Ground-state bootstrap of a ring of double wells with one diagonal

On the whole of ℝ⁴, with ħ = 1, H = 0.5p_x² + 0.5p_y² + 0.5p_z² + 0.125p_w² + V and
  V = −2(x² + y² + z² + w²) + (x⁴ + y⁴ + z⁴ + w⁴) + 0.25[(x − w)² + (x − y)² + (x − z)² + (y − z)² + (z − w)²] + 0.5x².
Bound the ground energy E₀ on both sides.

Bounds, including derived ones, are rounded outwards (lower ones down, upper ones up). Widths and growth factors come from the printed numbers.

Expanded, V = x⁴ + y⁴ + z⁴ + w⁴ − 0.75x² − 0.5xy − 0.5xz − 0.5xw − 1.5y² − 0.5yz − 1.25z² − 0.5zw − 1.5w². The ground state is invariant under (x, y, z, w) → (−x, −y, −z, −w). The partial derivatives of V are
  V_x = 4x³ − 1.5x − 0.5y − 0.5z − 0.5w
  V_y = 4y³ − 0.5x − 3y − 0.5z
  V_z = 4z³ − 0.5x − 0.5y − 2.5z − 0.5w
  V_w = 4w³ − 0.5x − 0.5z − 3w
Stationarity, ⟨[H, O]⟩ = 0, gives
  O = xp_x: ⟨p_x²⟩ = 4⟨x⁴⟩ − 1.5⟨x²⟩ − 0.5⟨xy⟩ − 0.5⟨xz⟩ − 0.5⟨xw⟩
  O = yp_y: ⟨p_y²⟩ = 4⟨y⁴⟩ − 0.5⟨xy⟩ − 3⟨y²⟩ − 0.5⟨yz⟩
  O = zp_z: ⟨p_z²⟩ = 4⟨z⁴⟩ − 0.5⟨xz⟩ − 0.5⟨yz⟩ − 2.5⟨z²⟩ − 0.5⟨zw⟩
  O = wp_w: ⟨p_w²⟩ = 16⟨w⁴⟩ − 2⟨xw⟩ − 2⟨zw⟩ − 12⟨w²⟩
  O = xp_y − yp_x: −4⟨x³y⟩ + 4⟨xy³⟩ − 0.5⟨x²⟩ − 1.5⟨xy⟩ − 0.5⟨xz⟩ + 0.5⟨y²⟩ + 0.5⟨yz⟩ + 0.5⟨yw⟩ = 0
  O = xp_z − zp_x: −4⟨x³z⟩ + 4⟨xz³⟩ − 0.5⟨x²⟩ − 0.5⟨xy⟩ − ⟨xz⟩ − 0.5⟨xw⟩ + 0.5⟨yz⟩ + 0.5⟨z²⟩ + 0.5⟨zw⟩ = 0
So E₀ = ⟨ε⟩, with ε = 3x⁴ + 3y⁴ + 3z⁴ + 3w⁴ − 1.5x² − xy − xz − xw − 3y² − yz − 2.5z² − zw − 3w².

Every state has ⟨O†O⟩ ≥ 0, and the ground state also has ⟨O†[H, O]⟩ ≥ 0, as O cannot lower its energy. For O = ∂_x + W, with a polynomial W, these are ⟨P⟩ ≥ 0 and ⟨N⟩ ≥ 0, where
  P = xV_x + W² − W_x, N = ½V_xx − 2WV_x + 0.5W_x² + 0.5W_y² + 0.5W_z² + 0.125W_w², and likewise in the other variables, with their own ⟨p²⟩ from above as the first term of P.

From below:
  O = ∂_x + 1.3x − 0.3y − 0.3z − 0.4w: P₁ = 4x⁴ + 0.19x² − 1.28xy − 1.28xz − 1.54xw + 0.09y² + 0.18yz + 0.24yw + 0.09z² + 0.24zw + 0.16w² − 1.3
  O = ∂_y − 0.3x + 0.9y − 0.3z − 0.2w: P₂ = 4y⁴ + 0.09x² − 1.04xy + 0.18xz + 0.12xw − 2.19y² − 1.04yz − 0.36yw + 0.09z² + 0.12zw + 0.04w² − 0.9
  O = ∂_z − 0.3x − 0.3y + 1.1z − 0.5w: P₃ = 4z⁴ + 0.09x² + 0.18xy − 1.16xz + 0.3xw + 0.09y² − 1.16yz + 0.3yw − 1.29z² − 1.6zw + 0.25w² − 1.1
  O = ∂_w − 0.4x − 0.2y − 0.5z + 1.2w: P₄ = 16w⁴ + 0.16x² + 0.16xy + 0.4xz − 2.96xw + 0.04y² + 0.2yz − 0.48yw + 0.25z² − 3.2zw − 10.56w² − 1.2
  ε − 0.5P₁ − 0.5P₂ − 0.5P₃ − 0.125P₄ = x⁴ + y⁴ + z⁴ + w⁴ − 1.705x² + 0.05xy + 0.08xz − 0.07xw − 2y² − 0.015yz − 0.03yw − 1.97625z² + 0.02zw − 1.905w² + 1.8
This is −2.1 plus a sum of squares, whose exact Gram matrix has size 11.
Hence E₀ ≥ −2.1.

From above:
  O = ∂_x + 2.6x − 0.1y: N₅ = −20.8x⁴ + 0.8x³y + 13.8x² + 2.3xy + 2.6xz + 2.6xw − 0.1y² − 0.1yz − 0.1yw + 2.635
  O = ∂_y − 0.1x + 2.7y − 0.1z: N₆ = 0.8xy³ − 21.6y⁴ + 0.8y³z − 0.1x² + 2.1xy − 0.2xz + 22.2y² + 2.1yz − 0.1z² + 2.155
  O = ∂_z − 0.1y + 2.4z: N₇ = 0.8yz³ − 19.2z⁴ − 0.1xy + 2.4xz − 0.1y² + 1.9yz − 0.1yw + 18z² + 2.4zw + 1.635
  O = ∂_w + 3.3w: N₈ = −26.4w⁴ + 3.3xw + 3.3zw + 25.8w² − 0.13875
  −ε − 0.18N₅ − 0.15N₆ − 0.18N₇ − 0.12N₈ = 0.744x⁴ − 0.144x³y − 0.12xy³ + 0.24y⁴ − 0.12y³z − 0.144yz³ + 0.456z⁴ + 0.168w⁴ − 0.969x² + 0.289xy + 0.13xz + 0.136xw − 0.294y² + 0.361yz + 0.036yw − 0.725z² + 0.172zw − 0.096w² − 1.0752
This is −2.1 plus a sum of squares, whose exact Gram matrix has size 11.
Hence E₀ ≤ 2.1.

Give weight 1 to x, y, z and w and weight 2 to each momentum. Both conditions, for all O up to a total weight, and stationarity, for products of two such O, form a semidefinite program in the moments. Its least and greatest ⟨H⟩ bound E₀, and its duals are checked exactly. The width between the bounds is relative to the zero-point energy, E₀ − min V ≈ 4.03.

constraints | free moments | lower | upper | width | seconds
⟨V⟩ with position moments only | 45 | −3.5522 | none | — | 0.03
weight 2, without ⟨O†[H, O]⟩ ≥ 0 | 39 | −1.79 | none | — | 0.04
weight 2 (19 operators) | 39 | −1.79 | 1.85 | 0.90 | 0.06
weight 3 (55 operators) | 143 | 0.380 | 1.02 | 0.16 | 2

Trial states give E₀ ≤ 0.60 (Hartree product) and E₀ ≤ 0.479 (26 oscillator states a variable).

With constraints left out at weight 3, each bound's distance from the opposite end of the best interval, [0.380, 0.479], grows by the factor in brackets:

restriction | lower | upper
no O above weight 2 mixes variables | 0.32 (×1.6) | 1.07 (×1.1)
⟨O†O⟩ only without momenta | −2.82 (×33) | 1.70 (×2.1)
⟨O†O⟩ only to weight 2 | −1.77 (×23) | 1.83 (×2.3)
no O of weight 3 acts on x | −0.07 (×5.5) | 1.32 (×1.5)
no O of weight 3 acts on z | −0.22 (×7.1) | 1.23 (×1.3)

The same constraints bound other means. The further columns are uncertified.

mean of | certified at weight 3 | a loose optimum at weight 2, without ⟨O†[H, O]⟩ ≥ 0 | Hartree product state
x² | [0.33, 0.53] | 0.8237 | 0.42
y² | [0.39, 0.69] | 1.01 | 0.51
z² | [0.37, 0.68] | 1.00 | 0.52
w² | [0.32, 0.77] | 0.95 | 0.63
xy | [−0.02, 0.33] | 0.54 | 0.10
zw | [−0.11, 0.51] | 0.67 | 0.28
yw | [−0.25, 0.47] | 0.58 | 0.21
x⁴ | [0.33, 0.59] | 0.6785 | 0.43
p_x² | [0.75, 1.06] | 0.63 | 0.86

The loose optimum has ⟨x⁴⟩/⟨x²⟩² = 1.00, as if |x| took a single value, while the true ratio is in [1.1, 5.5]. The covariance of x and y is in [−0.02, 0.33], which leaves its sign open. O = 0.16x + 0.12y + 0.15z + w − 0.03x³ has zero mean, ⟨O[H, O]⟩ ≤ 0.1528 and ⟨O²⟩ ≥ 0.3438, so E₁ − E₀ ≤ 0.445 (diagonalization gives 0.150).